He₈¹⁵⁺ as a cube: a lower bound from the local energy of a combination of Slater functions

An electron moves around these fixed nuclei, with positions (x, y, z) in bohr:
  1: charge 2 at (0.7, 0.7, 0.7)
  2: charge 2 at (−0.7, 0.7, 0.7)
  3: charge 2 at (−0.7, −0.7, 0.7)
  4: charge 2 at (0.7, −0.7, 0.7)
  5: charge 2 at (0.7, 0.7, −0.7)
  6: charge 2 at (−0.7, 0.7, −0.7)
  7: charge 2 at (−0.7, −0.7, −0.7)
  8: charge 2 at (0.7, −0.7, −0.7)
E is the ground-state energy. In atomic units, without the constant repulsion between the nuclei, H = −∇²/2 + V, where V is the sum over the nuclei of −(charge)/(distance from the nucleus). Write Δ for ∇².
A variational calculation with many Gaussians gives E ≈ −11.833 (computed). The task is to prove a lower bound without a basis set.

Terms that are alike share a coefficient, and are written as sums:
  Σ is over all the nuclei
  Σ_K is over the pairs (1, 2), (1, 4), (1, 5), (2, 3), (2, 6), (3, 4), (3, 7), (4, 8), (5, 6), (5, 8), (6, 7) and (7, 8), 1.4 apart
  Σ_L is over the pairs (1, 3), (1, 6), (1, 8), (2, 4), (2, 5), (2, 7), (3, 6), (3, 8), (4, 5), (4, 7), (5, 7) and (6, 8), 2.0 apart
  Σ_M is over the pairs (1, 7), (2, 8), (3, 5) and (4, 6), 2.4 apart
  Σ_U is over the triples (1, 3, 6), (1, 3, 8), (1, 6, 8), (2, 4, 5), (2, 4, 7), (2, 5, 7), (3, 6, 8) and (4, 5, 7)
Inside a sum, a, b and d are the electron's distances from the first, second and third nucleus. So |∇a| = 1 and Δa = 2/a, and c = ∇a·∇b is the cosine of the angle between the directions to the two nuclei. Also r² = x² + y² + z².

For a positive function P, which may have cusps but no kink across a surface, the local energy of φ = P is
  W = Hφ/φ = V − ΔP/(2P).
For any state ψ, integration by parts gives ⟨ψ|H − W|ψ⟩ = ∫|∇ψ − ψ∇φ/φ|²/2 ≥ 0, so E ≥ inf W (Barta's inequality). If P is a linear combination of fixed functions, W ≥ a given bound is one linear constraint on the coefficients for each point, so the best bound comes from linear programs, and needs no integrals. Only a few constraints are active. Adding a multiple of f to P changes W at the rate ((V − W)f − Δf/2)/P. The sum of these rates, weighted by the active constraints' Lagrange multipliers, is the rate at which the best bound starts to change, so it gives the coefficient's sign. The exception is an f that outgrows P far away, as a negative coefficient would then make P negative. Limits are for ε → 0⁺. Where W diverges, the constraint is that its leading coefficient is not negative, and the rates are those of that coefficient. The rates use the printed coefficients. Multipliers and optimized values are only computed. The multipliers add up to 1, apart from those where W diverges, and negligible ones are left out. “Proved” means that P > 0 and W ≥ the bound were verified for all configurations by interval arithmetic on boxes, with 1/r as a coordinate far away, and with each pole bounded through its coefficient. Proved bounds are rounded down, and the gaps and their percentages come from the bounds and E as printed.

Far away, W tends to −k²/2 if P falls off as exp(−kr), so the bound can only approach E if k ≤ √(−2E) ≈ 4.86. Start with equal orbitals on all the nuclei, P = Σ(exp(−4.1a)). At a nucleus, W has a pole with coefficient 4.1/P minus the charge. For one nucleus of each kind:
  nucleus 1: P ≈ 1.011, coefficient 2.055
No pole is negative, and E ≥ −18.3 is proved, which leaves a gap of 6.5 to the computed E. W is lowest at (0, 0, 0), 1.2 from nuclei 1, 2, 3, 4, 5, 6, 7 and 8, which is constraint (1).

Each new term comes from a scan of simple ones, with exponents and constants sized from the variational calculation. Every candidate in turn is added, with all the coefficients roughly optimized, and is set aside if that fails or makes them very large. One of the rest is picked by how close its bound comes to the computed E, with a penalty for a long formula. The other candidates shown are sampled afterwards, favouring those that gain, but leaving out any that beat it or nearly tie. Pairs of the candidates shown are tried too, though some may be skipped. A pair is kept only if it looks clearly better than those tried that include the term picked and have no tiny coefficient. The search also tries dropping a term that it added earlier. These tries are reported only when they are adopted.

Round 1. About 60 candidates are tried for a term βf, including these:
  f = Σ_M(ab exp(−2.05a − 2.05b)), Δf = Σ_M((2a/b + 2b/a − 4.1a(2 + c) − 4.1b(2 + c) + 2c + 8.405ab(1 + c)) exp(−2.05a − 2.05b)). It outgrows P far away, so β ≥ 0.
  f = Σ_U(exp(−1.4a − 1.4b − 1.4d)).
  f = Σ_L((a + b) exp(−2.05a − 2.05b)), Δf = Σ_L((2/a − 4.1(a + b)/a + 2/b − 4.1(a + b)/b − 8.2(1 + c) + 8.405(1 + c)(a + b)) exp(−2.05a − 2.05b)). It outgrows P far away, so β ≥ 0.
  f = Σ_L(exp(−4.1a − 2.05b) + exp(−2.05a − 4.1b)), Δf = Σ_L((−8.2/a − 4.1/b + 4.2025(5 + 4c)) exp(−4.1a − 2.05b) + (−4.1/a − 8.2/b + 4.2025(5 + 4c)) exp(−2.05a − 4.1b)).
  f = Σ(a exp(−4.1a)), Δf = Σ((2/a − 16.4 + 16.81a) exp(−4.1a)). It outgrows P far away, so β ≥ 0.
  f = Σ_K(exp(−4.1a − 2.05b) + exp(−2.05a − 4.1b)), Δf = Σ_K((−8.2/a − 4.1/b + 4.2025(5 + 4c)) exp(−4.1a − 2.05b) + (−4.1/a − 8.2/b + 4.2025(5 + 4c)) exp(−2.05a − 4.1b)).
With all the coefficients optimized again:
  f | rate at (1) | best β | bound
  Σ_M(ab exp(−2.05a − 2.05b)) | 5.7 | 11 | −13.4
  Σ_U(exp(−1.4a − 1.4b − 1.4d)) | 6.7 | 38 | −13.0
  Σ_L((a + b) exp(−2.05a − 2.05b)) | 22 | 9.8 | −12.3
  Σ_L(exp(−4.1a − 2.05b) + exp(−2.05a − 4.1b)) | 0.60 | 34 | −16.1
  Σ(a exp(−4.1a)) | 3.3 | 2.0 | −16.3
  Σ_K(exp(−4.1a − 2.05b) + exp(−2.05a − 4.1b)) | −0.80 | −0.78 | −17.4
Keep Σ_L((a + b) exp(−2.05a − 2.05b)), so that P = Σ(exp(−4.1a)) + β Σ_L((a + b) exp(−2.05a − 2.05b)).
With β = 10, E ≥ −12.35 is proved, which leaves a gap of 0.52.
At the optimum, the active constraints are:
  (1) (0, 0, 0), 1.2 from nuclei 1, 2, 3, 4, 5, 6, 7 and 8: multiplier 0.54
  (2) (0.53, 0.53, 0.53), 0.29 from nucleus 1: multiplier 0.46

Round 2. About 60 candidates are tried for a term γf, including these:
  f = Σ_M(exp(−4.1a − 2.05b) + exp(−2.05a − 4.1b)), Δf = Σ_M((−8.2/a − 4.1/b + 4.2025(5 + 4c)) exp(−4.1a − 2.05b) + (−4.1/a − 8.2/b + 4.2025(5 + 4c)) exp(−2.05a − 4.1b)).
  f = Σ_L(b² exp(−4.1a) + a² exp(−4.1b)), Δf = Σ_L((6 − 8.2b²/a + 16.81b² − 16.4bc) exp(−4.1a) + (6 − 8.2a²/b + 16.81a² − 16.4ac) exp(−4.1b)). It outgrows P far away, so γ ≥ 0.
  f = Σ_M(exp(−3a − 3b)), Δf = Σ_M((−6/a − 6/b + 18 + 18c) exp(−3a − 3b)).
  f = Σ_L(exp(−4.1b)/(2 + a) + exp(−4.1a)/(2 + b)), Δf = Σ_L((−8.2/(a(2 + b)) + 16.81/(2 + b) − 2/(b(2 + b)²) + 8.2c/(2 + b)² + 2/(2 + b)³) exp(−4.1a) + (−8.2/(b(2 + a)) + 16.81/(2 + a) − 2/(a(2 + a)²) + 8.2c/(2 + a)² + 2/(2 + a)³) exp(−4.1b)).
  f = Σ_L(exp(−4.1a − 2.05b) + exp(−2.05a − 4.1b)).
With all the coefficients optimized again:
  f | rates at (1), (2) | weighted sum | best γ | bound
  Σ_M(exp(−4.1a − 2.05b) + exp(−2.05a − 4.1b)) | 0.0047, 0.016 | 0.0099 | 34 | −12.18
  Σ_L(b² exp(−4.1a) + a² exp(−4.1b)) | −1.2, −4.6 | −2.8 | no gain (meaning under about 1% of what is left to gain)
  Σ_M(exp(−3a − 3b)) | 0.0055, 0.0018 | 0.0038 | 68 | −12.23
  Σ_L(exp(−4.1b)/(2 + a) + exp(−4.1a)/(2 + b)) | −0.13, 0.28 | 0.059 | 5.8 | −12.31
  Σ_L(exp(−4.1a − 2.05b) + exp(−2.05a − 4.1b)) | −0.023, 0.086 | 0.027 | 2.1 | −12.32
Keep Σ_M(exp(−4.1a − 2.05b) + exp(−2.05a − 4.1b)), so that P = Σ(exp(−4.1a)) + β Σ_L((a + b) exp(−2.05a − 2.05b)) + γ Σ_M(exp(−4.1a − 2.05b) + exp(−2.05a − 4.1b)).
With γ = 34 and β = 10, E ≥ −12.19 is proved, which leaves a gap of 0.36.
At the optimum, the active constraints are:
  (1) (0.38, 0.85, 0.85), 0.38 from nucleus 1: multiplier 0.57
  (2) (0, 0, 0), 1.2 from nuclei 1, 2, 3, 4, 5, 6, 7 and 8: multiplier 0.43

Round 3. About 60 candidates are tried for a term δf, including these:
  f = Σ_U((a + b + d) exp(−1.4a − 1.4b − 1.4d)).
  f = Σ(a² exp(−6a)), Δf = Σ((6 − 36a + 36a²) exp(−6a)).
  f = Σ_K((a² − b²) exp(−6a) + (b² − a²) exp(−6b)), Δf = Σ_K((−36a + 12b²/a + 36a² − 36b² + 24bc) exp(−6a) + (12a²/b − 36b − 36a² + 24ac + 36b²) exp(−6b)).
  f = Σ(a exp(−6a)), Δf = Σ((2/a − 24 + 36a) exp(−6a)).
With all the coefficients optimized again:
  f | rates at (1), (2) | weighted sum | best δ | bound
  Σ_U((a + b + d) exp(−1.4a − 1.4b − 1.4d)) | −0.032, 0.094 | 0.022 | 0.44 | −12.18
  Σ(a² exp(−6a)) | 0.081, −0.023 | 0.036 | 1.8 | −12.13
  Σ_K((a² − b²) exp(−6a) + (b² − a²) exp(−6b)) | 1.9, 0.072 | 1.1 | 0.023 | −12.16
  Σ(a exp(−6a)) | 0.16, −0.030 | 0.078 | 1.4 | −12.11
Some of their pairs, including the one that looked best, as δf + ηg:
  f | g | best δ, η | bound
  Σ(a² exp(−6a)) | Σ_K((a² − b²) exp(−6a) + (b² − a²) exp(−6b)) | 5.2, −0.064 | −12.13
  Σ_U((a + b + d) exp(−1.4a − 1.4b − 1.4d)) | Σ(a exp(−6a)) | 1.3, 1.1 | −12.10
  Σ_K((a² − b²) exp(−6a) + (b² − a²) exp(−6b)) | Σ(a exp(−6a)) | 0.0078, 1.3 | −12.11
  Σ_U((a + b + d) exp(−1.4a − 1.4b − 1.4d)) | Σ(a² exp(−6a)) | 2.5, 3.0 | −12.06
Keep Σ_U((a + b + d) exp(−1.4a − 1.4b − 1.4d)) and Σ(a² exp(−6a)), so that P = Σ(exp(−4.1a)) + β Σ_L((a + b) exp(−2.05a − 2.05b)) + γ Σ_M(exp(−4.1a − 2.05b) + exp(−2.05a − 4.1b)) + δ Σ_U((a + b + d) exp(−1.4a − 1.4b − 1.4d)) + η Σ(a² exp(−6a)).
With η = 3, δ = 2.5, γ = 23 and β = 7.9, E ≥ −12.07 is proved, which leaves a gap of 0.24.
At the optimum, the active constraints are:
  (1) (0, 0.67, 0.67), 0.70 from nuclei 1 and 2: multiplier 0.63
  (2) (0.76, 0.76, 0.47), 0.25 from nucleus 1: multiplier 0.26
  (3) (0, 0, 0), 1.2 from nuclei 1, 2, 3, 4, 5, 6, 7 and 8: multiplier 0.11

Round 4. So far k = 4.1. Try other values in P = Σ(exp(−ka)) + β Σ_L((a + b) exp(−0.5ka − 0.5kb)) + γ Σ_M(exp(−ka − 0.5kb) + exp(−0.5ka − kb)) + δ Σ_U((a + b + d) exp(−ka/3 − kb/3 − kd/3)) + η Σ(a² exp(−6a)), with k/3 rounded up to two digits, optimizing the coefficients for each:
  k = 3.5: −12.166
  k = 3.8: −12.112
  k = 4.1: −12.062
  k = 4.2: set aside (meaning that the optimization failed, or made a coefficient far larger)
  k = 4.5: −12.203
  k = 4.8: −13.047
So k stays at 4.1.

Round 5. About 50 candidates are tried for a term ζf, including these:
  f = Σ_K(exp(−3a − 3b)), Δf = Σ_K((−6/a − 6/b + 18 + 18c) exp(−3a − 3b)).
  f = Σ_K(exp(−2.05a − 2.05b)), Δf = Σ_K((−4.1/a − 4.1/b + 8.405(1 + c)) exp(−2.05a − 2.05b)).
  f = Σ_K((a − b) exp(−4.1a) + (b − a) exp(−4.1b)), Δf = Σ_K((2/a − 8.2(a − b)/a − 2/b + 8.2(c − 1) + 16.81(a − b)) exp(−4.1a) + (−2/a + 2/b − 8.2(b − a)/b + 8.2(c − 1) + 16.81(b − a)) exp(−4.1b)).
  f = Σ_L(exp(−4.1b)/(1 + a) + exp(−4.1a)/(1 + b)), Δf = Σ_L((−8.2/(a(1 + b)) + 16.81/(1 + b) − 2/(b(1 + b)²) + 8.2c/(1 + b)² + 2/(1 + b)³) exp(−4.1a) + (−8.2/(b(1 + a)) + 16.81/(1 + a) − 2/(a(1 + a)²) + 8.2c/(1 + a)² + 2/(1 + a)³) exp(−4.1b)).
  f = Σ_K((a² − b²) exp(−15a) + (b² − a²) exp(−15b)), Δf = Σ_K((−90a + 30b²/a + 225a² − 225b² + 60bc) exp(−15a) + (30a²/b − 90b − 225a² + 60ac + 225b²) exp(−15b)).
With all the coefficients optimized again:
  f | rates at (1), (2), (3) | weighted sum | best ζ | bound
  Σ_K(exp(−3a − 3b)) | 0.052, 0.063, −0.031 | 0.046 | 3.2 | −11.957
  Σ_K(exp(−2.05a − 2.05b)) | 0.10, 0.12, −0.13 | 0.080 | 2.7 | −11.942
  Σ_K((a − b) exp(−4.1a) + (b − a) exp(−4.1b)) | 1.3, −2.3, 0.20 | 0.24 | 0.062 | −12.039
  Σ_L(exp(−4.1b)/(1 + a) + exp(−4.1a)/(1 + b)) | −0.28, 0.88, −0.18 | 0.033 | 9.3 | −12.044
  Σ_K((a² − b²) exp(−15a) + (b² − a²) exp(−15b)) | 0.014, 5.3, 0.0000033 | 1.4 | 0.016 | −12.042
Keep Σ_K(exp(−2.05a − 2.05b)), so that P = Σ(exp(−4.1a)) + β Σ_L((a + b) exp(−2.05a − 2.05b)) + γ Σ_M(exp(−4.1a − 2.05b) + exp(−2.05a − 4.1b)) + δ Σ_U((a + b + d) exp(−1.4a − 1.4b − 1.4d)) + η Σ(a² exp(−6a)) + ζ Σ_K(exp(−2.05a − 2.05b)).
With ζ = 2.7, η = 3.6, δ = 10, γ = 18 and β = 0.2, E ≥ −11.945 is proved, which leaves a gap of 0.11.

In all, P = Σ(exp(−4.1a)) + 0.2 Σ_L((a + b) exp(−2.05a − 2.05b)) + 18 Σ_M(exp(−4.1a − 2.05b) + exp(−2.05a − 4.1b)) + 10 Σ_U((a + b + d) exp(−1.4a − 1.4b − 1.4d)) + 3.6 Σ(a² exp(−6a)) + 2.7 Σ_K(exp(−2.05a − 2.05b))
gives E ≥ −11.945. The gap is 0.95% of the binding energy, −E.